Bose–Bose mixture on the honeycomb bilayer at filling 3/4 + 1/4

Each site of the infinite honeycomb bilayer (one layer directly above the other) holds any number of bosons a and b, with n = n_a + n_b. A site has 3 in-plane bonds and 1 interlayer bond.
H = −Σ_in-plane K_ij − Σ_interlayer K_ij + Σ u_i, with K_ij = a_i†a_j + ½b_i†b_j + h.c. and u = 5n_a(n_a − 1) + 5n_b(n_b − 1) + 5n_a n_b.
Bound e, the lowest energy per site at mean density ⟨n_a⟩ = 3/4 and ⟨n_b⟩ = 1/4.

Bounds and percentage ranges are rounded outwards (lower ends down, upper ends up). Gaps and other percentages come from the printed numbers.

Anderson's bound writes H as a sum of overlapping cluster Hamiltonians h, each at least its lowest level. A chemical potential handles the density: replacing u by v = u + 0.22n_a − 0.22n_b shifts e by 0.11. Each h conserves N = Σ n, so small N can be diagonalized (levels at or near the minimum are rounded down, to certified floors). For the tail of large N, h is bounded by a sum of one-site floors, since K_ij ≤ κ_i + κ_j with κ = n_a + ½n_b, and minimizing over the composition gives u ≥ (15/4)n² − 5n. Of the coefficients of n_a and n_b, the lower is used for n.
An in-plane bond has h = −K₁₂ + ¼(v₁ + v₂). On |a, b⟩, |ab, 0⟩ (symmetrized) it is [0, −3/2; −3/2, 5/4]. For N = 0…4 the lowest levels, with their (N_a, N_b), are 0, −0.945 (1, 0), −1.0001 (1, 1), −0.386 (2, 1), 1.011 (2, 2). For whole n the floor is 0.9375n² − 2.195n ≥ 2n − 4.64 on each end, so h ≥ 2N − 9.28, which is at least 0.72 from N = 5 on.
An interlayer bond has the same h as an in-plane bond.
So e ≥ −0.11 + 3/2 × (−1.0001) + 1/2 × (−1.0001) ≥ −2.111.

For the star of bonds around a site, let h be 0.6u − n_a − 1.12n_b at the centre, plus the mean of 0.3u − 0.13n_a − 0.43n_b − 1.5K over its 3 in-plane neighbours, plus 0.1u − 0.04n_a − 0.14n_b − 0.5K for its interlayer neighbour. For N = 0…8 the lowest levels, with their (N_a, N_b), are 0, −1.63 (1, 0), −2.224 (2, 0), −2.59 (3, 0), −2.8 (3, 1), −2.8495 (3, 2), −2.761 (4, 2), −2.532 (4, 3), −2.161 (4, 4), and none is below −1.617 from there to N = 13. For whole n the floor is 2.25n² − 6n ≥ n − 5 on the centre, 0.375n² − (313/300)n ≥ n − 2.755 on each of 3 tips and 0.375n² − 1.04n ≥ n − 2.745 on one tip, so h ≥ N − 16.01, which is at least −2.01 from N = 14 on. The stars add up to H with u replaced by u − 1.17n_a − 1.69n_b, so e ≥ 1.3 − 2.8495 ≥ −1.550.

Trial states bound e from above. The best Gutzwiller product of one-site states that was found has probabilities P(0), P(1), … ≈ 0.189, 0.633, 0.169, 0.009, <0.001, … with |⟨a⟩| = 0.75 and |⟨b⟩| = 0.44. From its unrounded amplitudes, on-site energy 1.436 and hopping −2.615 give e ≤ −1.179. Products of clusters of 2 sites, holding all the interlayer bonds, give −1.204. Those of 3 sites, holding 1/3 of the in-plane bonds and 1/3 of the interlayer bonds, give −1.213.

In the table, a cluster's bonds first have equal weights within a class, each with its share of its ends. Then each u, n_a, n_b and bond gets its own weight. The chemical potential is optimized for every entry. Sectors up to the listed N (lower for a row's smaller clusters) are certified one by one, on symmetric states, which hold the lowest level by Perron–Frobenius. Gaps from the reweighted bounds to −1.213 are relative to T = 2.62, the size of the hopping energy in the cluster product.
clusters | sites | N ≤ | states in the largest sector | e ≥ (equal) | e ≥ (reweighted) | gap | seconds
bonds | 2, 2 | 18 | 50 | −2.109 | −2.109 | 34% | 1
pairs of adjacent bonds of one class + interlayer bonds | 3, 2 | 8 | 117 | −1.915 | −1.882 | 26% | 0.6
4-rings | 4 | 10 | 784 | −1.754 | −1.754 | 21% | 0.6
stars | 5 | 13 | 13360 | −1.564 | −1.549 | 13% | 11

Once averaged over the lattice's symmetries, a state has the same ⟨n⟩, ⟨u⟩ and ⟨K⟩ throughout each class, and reweighting exploits that. The optimum of the equally weighted stars has these uncertified averages:
part | averages | its best share of the class's u or K
α: 1 site of degree 4 | ⟨n⟩ = 1.00, ⟨u⟩ = 1.32 | 0.60
β: 3 sites of degree 1 | ⟨n⟩ = 1.00, ⟨u⟩ = 1.10 | 0.30
γ: 1 site of degree 1 | ⟨n⟩ = 1.00, ⟨u⟩ = 1.10 | 0.10
3 in-plane bonds α–β | ⟨K⟩ = 1.39 | 1.00
1 interlayer bond α–γ | ⟨K⟩ = 1.39 | 1.00
After reweighting, ⟨u⟩ = 1.24 on sites, ⟨K⟩ = 1.39 on in-plane bonds and ⟨K⟩ = 1.39 on interlayer bonds. Leaving the weights of n or of u unoptimized gives −1.557 or −1.561. With all weights free, also making equivalent sites agree on every P(n) up to n = 4 adds nothing visible. At the reweighted optimum (−1.549) the 5-site cluster has N = 5, and P(n) ≈ 0.173, 0.661, 0.160, 0.006, <0.001, … on a site of degree 4, against 0.186, 0.637, 0.168, 0.009, <0.001, … in the cluster product. Thus −1.549 ≤ e ≤ −1.213, and the Gutzwiller bound is too high by 1.2% to 15% of T.

With the hopping scaled by s, using reweighted 4-rings:
s | e ≥ | Gutzwiller e ≤
1/4 | −0.132 | 0.000
1/2 | −0.510 | −0.114
3/4 | −1.076 | −0.571
5/4 | −2.494 | −1.863
3/2 | −3.270 | −2.593
2 | −4.881 | −4.131
As e is concave in s, the true hopping energy at s = 1 is at least (−4.881 + 1.213)/1 = −3.668 and at most (−1.213 + 0.132)/0.75 < −1.441.